Handy–Bessis bounds for a linear rotor in the potential 4 cos²θ + 10 cos⁴θ, with M = 0

A linear rigid rotor at an angle θ to a field has H = J² + V, with V = 4 cos²θ + 10 cos⁴θ, in units of its rotational constant. Its angular momentum about the field is M = 0, and J is not truncated. Bound the lowest level of this sector, E₀.

Bounds, including derived ones, are rounded outwards (lower ones down, upper ones up). Widths and widening factors come from the printed numbers.

Let z = cos θ, with a prime for d/dz. The lowest state has no node, so μₜ = ∫zᵗψ dz are the moments of a positive measure. For a test function h, (H − E)h = R with
  R = (z² − 1)h″ + 2zh′ + (10z⁴ + 4z² − E)h.
At E = E₀, ∫Rψ dz = 0. Taking h = zᵗ for even t gives
  10μₜ₊₄ + 4μₜ₊₂ + [t(t + 1) − E]μₜ − t(t − 1)μₜ₋₂ = 0
With μ₀ = 1, in terms of E and μ₂,
  μ₄ = 0.1E − 0.4μ₂
  μ₆ = 0.2 − 0.04E − 0.44μ₂ + 0.1Eμ₂
  μ₈ = −0.08 − 0.184E + 0.01E² + 2.176μ₂ − 0.08Eμ₂
  μ₁₀ = (−2020 + 1404E − 20E² − 556μ₂ − 1080Eμ₂ + 25E²μ₂)/2500
  μ₁₂ = (50480 + 21704E − 2180E² + 25E³ − 451056μ₂ + 38160Eμ₂ − 300E²μ₂)/25000

Their Hankel matrix must be positive, also when weighted by 1 − z². For instance,
  μ₄ − μ₂² = 0.1E − 0.4μ₂ − μ₂² ≥ 0
  μ₂μ₆ − μ₄² = −0.01E² + 0.2μ₂ + 0.04Eμ₂ − 0.6μ₂² + 0.1Eμ₂² ≥ 0
Where that fails, some h has R > 0, which the integral above forbids at E₀. At E = 1.3,
  h = −z² + 1.4
  h′ = −2z
  h″ = −2
  R = −10z⁶ + 10z⁴ + 0.9z² + 0.18
R is positive for −1 < z < 1, with minimum 0.18 at z = 0. As h > 0 too, the local energy E + R/h exceeds E, and E₀ > 1.3 (Barta).
At E = 1.94,
  h = z⁶ + 0.3z⁴ − 7z² + 7.08
  h′ = 6z⁵ + 1.2z³ − 14z
  h″ = 30z⁴ + 3.6z² − 14
  R = 10z¹⁰ + 7z⁸ − 28.74z⁶ + 18.218z⁴ − 3.7z² + 0.2648
R is positive for −1 < z < 1, with minimum 0.027 at z ≈ ±0.393. Also h > 0, so E₀ > 1.94.
At E = 2.6,
  h = z² − 0.9
  h′ = 2z
  h″ = 2
  R = 10z⁶ − 5z⁴ − 0.2z² + 0.34
R is positive for −1 < z < 1, with minimum 0.086 at z ≈ ±0.594. Here h changes sign at z ≈ ±0.949. Kept only where h < 0, so that hR < 0, the test function is a trial state of energy below E, so E₀ < 2.6.
At E = 2,
  h = −z⁶ − 0.3z⁴ + 7.6z² − 7.61
  h′ = −6z⁵ − 1.2z³ + 15.2z
  h″ = −30z⁴ − 3.6z² + 15.2
  R = −10z¹⁰ − 7z⁸ + 34.8z⁶ − 21.1z⁴ + 3.56z² + 0.02
R is positive for −1 < z < 1, with minimum 0.010 at z ≈ ±0.615. Here h < 0, so the local energy E + R/h is below E, and E₀ < 2.
The table has the best bounds found as more moments are used, each with an exactly checked h. Diagonalization guides the search for E. The interval's width is relative to the first excitation energy in this sector, E₁ − E₀ ≈ 5.25.

moments up to | largest parity block | E₀ | width | seconds
z⁴ | 2 | [−0.1, 14.1] | 2.7 | 0.05
z⁶ | 2 | [1.51, 2.45] | 0.18 | 0.06
z⁸ | 3 | [1.79, 2.12] | 0.063 | 0.05
z¹⁰ | 3 | [1.950, 1.996] | 0.0088 | 0.05
z¹² | 4 | [1.9690, 1.9710] | 3.8×10⁻⁴ | 0.07
z¹⁴ | 4 | [1.96969, 1.97011] | 8.0×10⁻⁵ | 0.06
z¹⁶ | 5 | [1.9699153, 1.9699170] | 3.2×10⁻⁷ | 0.08
z²⁰ | 6 | [1.96991612, 1.96991614] | 3.8×10⁻⁹ | 0.09

With moments up to z⁸: leaving out the matrix weighted by 1 − z² widens the interval to [1.72, 2.45], by a factor of 2.2.

Perturbation theory about the free rotor multiplies its lowest state by 1 + h₁ + h₂ + …, with
  h₁ = (−10z² − 3z⁴)/6
  h₂ = (256z² + 228z⁴ + 116z⁶ + 15z⁸)/216
Its partial sums, of the terms as rounded, compare with the best bounds on E₀ as follows.

order | energy term | sum | (sum − nearer bound)/(E₁ − E₀)
0 and 1 | 10/3 ≈ 3.333 | 3.333 | 0.26
2 | −64/27 ≈ −2.370 | 0.963 | −0.19
3 | ≈ 1.367 | 2.330 | 0.069
4 | ≈ −0.057 | 2.273 | 0.058
5 | ≈ −0.863 | 1.410 | −0.11
6 | ≈ 0.801 | 2.211 | 0.046

Let E* be the lowest level for M = 1. With test functions (1 − z²)^(1/2) h,
  R = (z² − 1)h″ + 4zh′ + (10z⁴ + 4z² + 2 − E)h
  10μₜ₊₄ + 4μₜ₊₂ + [(t + 1)(t + 2) − E]μₜ − t(t − 1)μₜ₋₂ = 0
  μ₄ = −0.2 + 0.1E − 0.4μ₂
  μ₆ = 0.28 − 0.04E − 1.04μ₂ + 0.1Eμ₂
  μ₈ = 0.488 − 0.304E + 0.01E² + 2.816μ₂ − 0.08Eμ₂
At E = 3.1,
  h = −z² + 1.7
  h′ = −2z
  h″ = −2
  R = −10z⁶ + 13z⁴ − 2.1z² + 0.13
R is positive for −1 < z < 1, with minimum 0.039 at z ≈ ±0.300. Also h > 0, so E* > 3.1.
At E = 3.4,
  h = z² − 1.45
  h′ = 2z
  h″ = 2
  R = 10z⁶ − 10.5z⁴ + 2.8z² + 0.03
R is positive for −1 < z < 1, with minimum 0.030 at z = 0. Here h < 0, so the local energy E + R/h is below E, and E* < 3.4.
Moments up to z²⁰ put E* in [3.28003107, 3.28003109], and E* − E₀ in [1.31011493, 1.31011497].